Cutting a C₁₈H₁₄ hydrocarbon with three hexagons into fragments: lower bounds in the Hubbard model

The molecule is C₁₈H₁₄, with the SMILES C=Cc1ccc2c(c1)cc(C=C)c1ccccc12. Its 18 carbons, numbered in that order, have one π orbital each, and the 20 bonds are 1–2–…–8, 9–10–11–12, 13–14–15–16–17–18, 3–8, 6–18, 7–9, 10–13 and 13–18. The Hamiltonian is H = −Σ tᵢⱼhᵢⱼ + U Σ nᵢ↑nᵢ↓, where hᵢⱼ = Σσ (c†ᵢσ cⱼσ + h.c.) hops along a bond. The hopping tᵢⱼ is 1.1 on 1–2 and 11–12, 0.9 on 2–3 and 10–11, and 1 on the other bonds, with U = 6.

We bound E₀, the lowest energy of this finite lattice model with 18 π electrons, using interacting pieces of at most six atoms.

Bounds are rounded outwards (lower ones down, upper ones up). Gaps and percentages come from the printed numbers.

From above, the best determinant found, which breaks spin symmetry with |n↑ − n↓| up to 0.93, gives −6.442 and a matrix-product state of bond dimension 200 gives E₀ ≤ −8.382, with a hopping energy of −15.5. For a lower bound, put xᵢ = nᵢ − 1 and qᵢ = xᵢ²/2. Since Σxᵢ = 0, the on-site terms equal 6Σqᵢ. If H is cut into pieces, E₀ is at least the sum of their lowest eigenvalues, each taken over all electron numbers N and spins S (Anderson's bound).

Start with the hexagons with linking pieces. A linking piece is a bond that those rings miss, with its neighbours if that makes at most six. Each term is shared equally among those of the five pieces that contain it.

piece | how many | N, S | energy ≥
−1.1h₁₂ − 0.9h₂₃ − 0.5(h₃₄ + h₃₈) + 6(q₁ + q₂) + 3(q₃ + q₄ + q₈) | 1 | 5, 1/2 | −1.414
−(1/2)(h₃₄ + h₃₈ + h₆₇) − (h₄₅ + h₅₆ + h₇₈) + 3(q₃ + q₄ + q₆ + q₇ + q₈) + 6q₅ | 1 | 6, 0 | −2.636
−(1/2)(h₆₇ + h₉,₁₀ + h₁₀,₁₃ + h₁₃,₁₈) − (h₆,₁₈ + h₇₉) + 3(q₆ + q₇ + q₉ + q₁₀ + q₁₈) + 2q₁₃ | 1 | 6, 0 | −2.661
−0.5(h₉,₁₀ + h₁₀,₁₃) − 0.9h₁₀,₁₁ − 1.1h₁₁,₁₂ + 3(q₉ + q₁₀) + 6(q₁₁ + q₁₂) + 2q₁₃ | 1 | 5, 1/2 | −1.451
−(h₁₃,₁₄ + h₁₄,₁₅ + h₁₅,₁₆ + h₁₆,₁₇ + h₁₇,₁₈) − (1/2)h₁₃,₁₈ + 2q₁₃ + 6(q₁₄ + q₁₅ + q₁₆ + q₁₇) + 3q₁₈ | 1 | 6, 0 | −2.815

So E₀ ≥ −1.414 − 2.636 − 2.661 − 1.451 − 2.815 = −10.977. The pieces' ground states disagree: ⟨h₁₀,₁₃⟩ is 0.93 in {9, 10, 11, 12, 13} but 1.22 in {6, 7, 9, 10, 13, 18} (the trial state has 0.63), and ⟨q₉⟩ is 0.029 in {9, 10, 11, 12, 13} but 0.113 in {6, 7, 9, 10, 13, 18} (the trial state has 0.062). Moving a little of a term to the piece where it contributes the higher energy raises the sum.

The next table tunes the shares, then adds a free-electron piece that spans the whole graph (its minimum is −Σ|one-electron levels|), and then lets overlapping pieces trade terms Sᵢ·Sⱼ, xᵢxⱼ and longer hops that cancel in the sum. A piece that lies inside a larger one is dropped.

pieces | how many | atoms in each | equal | tuned | free piece | trades | gap/hopping energy | seconds
bonds | 20 | 2 | −21.49 | −21.26 | −17.77 | −17.77 | 61% | 5.6
stars (an atom and its neighbours) | 16 | 3–4 | −12.54 | −10.29 | −10.29 | −10.23 | 12% | 6.4
connected triples | 28 | 3 | −14.01 | −11.91 | −11.91 | −11.86 | 22% | 11
hexagons with linking pieces | 5 | 5–6 | −10.98 | −10.39 | −10.39 | −10.33 | 13% | 12
connected sets of four | 46 | 4 | −13.60 | −10.06 | −10.06 | −9.74 | 8.8% | 87
bonds with all their neighbours | 18 | 4–6 | −12.16 | −9.62 | −9.62 | −9.36 | 6.3% | 67

For the bonds with all their neighbours, the three steps remove 67%, 0% and 7% of the equal shares' gap. The stars end above the hexagons with linking pieces, although the latter have up to six atoms.

Here is a whole certificate on the stars, with the shares from the column “tuned” rounded. A piece's slack is its mean in the trial state less its bound.

piece | copies | N, S | energy ≥ | slack
−1.1h₁₂ − 0.5h₂₃ + 6(q₁ + q₂) − 0.1q₃ | 1 | 2, 0 or 4, 0 | −0.854 | 0.028
−0.4h₂₃ − 0.6h₃₄ − 0.7h₃₈ + 5.8q₃ + 0.3q₄ + 1.5q₈ | 1 | 4, 1 | −0.847 | 0.177
−0.4h₃₄ − 0.5h₄₅ − 0.1q₃ + 4.8q₄ + q₅ | 1 | 3, 1/2 | −0.462 | 0.087
−0.3(h₃₈ + h₇₈) + 0.4q₃ − 0.1q₇ + 3.2q₈ | 1 | 3, 1/2 | −0.333 | 0.081
−0.5h₄₅ − 0.4h₅₆ + 0.9q₄ + 4q₅ − 0.1q₆ | 1 | 3, 1/2 | −0.532 | 0.103
−0.6h₅₆ − 0.5(h₆₇ + h₆,₁₈) + q₅ + 6.1q₆ − 0.1q₇ + 0.1q₁₈ | 1 | 3, 1/2 or 5, 1/2 | −0.786 | 0.211
−0.5h₆₇ − 0.7(h₇₈ + h₇₉) − 0.1q₆ + 6.3q₇ + 1.3q₈ + 1.1q₉ | 1 | 4, 1 | −0.926 | 0.230
−0.5(h₆,₁₈ + h₁₃,₁₈) − 0.7h₁₇,₁₈ + 0.1q₆ − 0.1q₁₃ + 1.2q₁₇ + 6.1q₁₈ | 1 | 3, 1/2 or 5, 1/2 | −0.863 | 0.224
−0.3(h₇₉ + h₉,₁₀) − 0.1q₇ + 3.4q₉ + 0.5q₁₀ | 1 | 3, 1/2 | −0.310 | 0.081
−0.7h₉,₁₀ − 0.3h₁₀,₁₁ − 0.5h₁₀,₁₃ + 1.5q₉ + 5.4q₁₀ | 1 | tie, 3 to 5 electrons | −0.755 | 0.158
−0.6h₁₀,₁₁ − 1.1h₁₁,₁₂ − 0.1q₁₀ + 6(q₁₁ + q₁₂) | 1 | 3, 1/2 | −0.897 | 0.028
−0.5(h₁₀,₁₃ + h₁₃,₁₈) − 0.7h₁₃,₁₄ + 0.2q₁₀ + 6.2q₁₃ + 1.2q₁₄ − 0.1q₁₈ | 1 | 3, 1/2 or 5, 1/2 | −0.839 | 0.211
−0.3h₁₃,₁₄ − 0.4h₁₄,₁₅ − 0.1q₁₃ + 3.5q₁₄ + 0.7q₁₅ | 1 | 2, 0 or 4, 0 | −0.399 | 0.088
−0.6h₁₄,₁₅ − 0.5h₁₅,₁₆ + 1.3q₁₄ + 5.4q₁₅ − 0.1q₁₆ | 1 | 3, 1/2 | −0.591 | 0.103
−0.5h₁₅,₁₆ − 0.6h₁₆,₁₇ − 0.1q₁₅ + 5.4q₁₆ + 1.2q₁₇ | 1 | 3, 1/2 | −0.598 | 0.106
−0.4h₁₆,₁₇ − 0.3h₁₇,₁₈ + 0.7q₁₆ + 3.6q₁₇ − 0.1q₁₈ | 1 | 2, 0 or 4, 0 | −0.392 | 0.087

So E₀ ≥ −0.854 − 0.847 − 0.462 − 0.333 − 0.532 − 0.786 − 0.926 − 0.863 − 0.310 − 0.755 − 0.897 − 0.839 − 0.399 − 0.591 − 0.598 − 0.392 = −10.384. The slacks add up to 2.003, which is this certificate's gap up to rounding, and 11% of that lies in the piece on {6, 7, 8, 9}. The best entry in the table of all the cuts gives −9.36 ≤ E₀ ≤ −8.382.